Zero-energy scattering off a soft barrier

(a) In three dimensions H = −∇² + V (ħ²/2m = 1), with V = 2 + 2r² for r < 1 and V = 0 beyond. The regular zero-energy solution with ℓ = 0 has the radial part 1 − a/r outside. Enclose a.
(b) As in (a), with V = 2 + 4r² in place of 2 + 2r².
(c) As in (a), with V = 2 + 6r² in place of 2 + 2r².

Bounds are rounded outwards (lower ones down, upper ones up). Gaps and percentages come from the rounded numbers as printed.

(a) Write that part as f. Then f + Kf = 1, where K takes each rⁿ in Vf to (n + 3 − rⁿ⁺²)/((n + 2)(n + 3)). K is positive for the product (f, g) = ∫Vfg r²dr, and a = (1, (1 + K)⁻¹1). The Born terms are mₖ = (1, Kᵏ1).

m₀ = (1, 1) = 2/3 + 2/5 = 16/15. As K ≥ 0, a ≤ 16/15 < 1.06667.

K1 = 3/2 − r²/3 − r⁴/10, so m₁ = (1, K1) = 1 + 7/15 − 13/105 − 1/45 = 416/315. Schwinger's a ≥ 2(1, g) − (g, (1 + K)g) with constant g gives a ≥ m₀²/(m₀ + m₁) = (16/15)²/(752/315) = 112/235 > 0.47659.

m₂ = (K1, K1) = 3/2 + 1/2 − 107/315 − 11/405 + 23/1650 + 1/650 = 3341824/2027025. The same step on m₀ − a = (1, K(1 + K)⁻¹1) gives a ≤ m₀ − m₁²/(m₁ + m₂) = 16/15 − (416/315)²/(6018784/2027025) < 0.47930.

So 0.47659 ≤ a ≤ 0.47930, a gap of 0.57% of a itself. Numerically (uncertified) a ≈ 0.479037. On the same scale the lower bound misses it by 0.51%, and the upper bounds 1.06667 and 0.47930 by 123% and 0.055%. The partial sums of the Born series Σ(−1)ᵏmₖ are 1.07, −0.254 and 1.39, and it diverges, since its terms have begun to grow.

(b) m₀ = (1, 1) = 2/3 + 4/5 = 22/15. As K ≥ 0, a ≤ 22/15 < 1.4667.

K1 = 2 − r²/3 − r⁴/5, so m₁ = (1, K1) = 4/3 + 22/15 − 26/105 − 4/45 = 776/315. Schwinger's a ≥ 2(1, g) − (g, (1 + K)g) with constant g gives a ≥ m₀²/(m₀ + m₁) = (22/15)²/(1238/315) = 1694/3095 > 0.5473.

m₂ = (K1, K1) = 8/3 + 8/3 − 302/315 − 112/405 + 46/825 + 4/325 = 1688968/405405. The same step on m₀ − a = (1, K(1 + K)⁻¹1) gives a ≤ m₀ − m₁²/(m₁ + m₂) = 22/15 − (776/315)²/(537536/81081) < 0.5513.

So 0.5473 ≤ a ≤ 0.5513, a gap of 0.73% of a itself. Numerically (uncertified) a ≈ 0.55082. On the same scale the lower bound misses it by 0.64%, and the upper bounds 1.4667 and 0.5513 by 166% and 0.087%. The partial sums of the Born series Σ(−1)ᵏmₖ are 1.47, −0.997 and 3.17, and it diverges, since its terms have begun to grow.

(c) m₀ = (1, 1) = 2/3 + 6/5 = 28/15. As K ≥ 0, a ≤ 28/15 < 1.8667.

K1 = 5/2 − r²/3 − 3r⁴/10, so m₁ = (1, K1) = 5/3 + 43/15 − 13/35 − 1/5 = 416/105. Schwinger's a ≥ 2(1, g) − (g, (1 + K)g) with constant g gives a ≥ m₀²/(m₀ + m₁) = (28/15)²/(204/35) = 1372/2295 > 0.5978.

m₂ = (K1, K1) = 25/6 + 41/6 − 115/63 − 119/135 + 69/550 + 27/650 = 5716288/675675. The same step on m₀ − a = (1, K(1 + K)⁻¹1) gives a ≤ m₀ − m₁²/(m₁ + m₂) = 28/15 − (416/105)²/(8393248/675675) < 0.6031.

So 0.5978 ≤ a ≤ 0.6031, a gap of 0.88% of a itself. Numerically (uncertified) a ≈ 0.60236. On the same scale the lower bound misses it by 0.76%, and the upper bounds 1.8667 and 0.6031 by 210% and 0.12%. The partial sums of the Born series Σ(−1)ᵏmₖ are 1.87, −2.10 and 6.36, and it diverges, since its terms have begun to grow.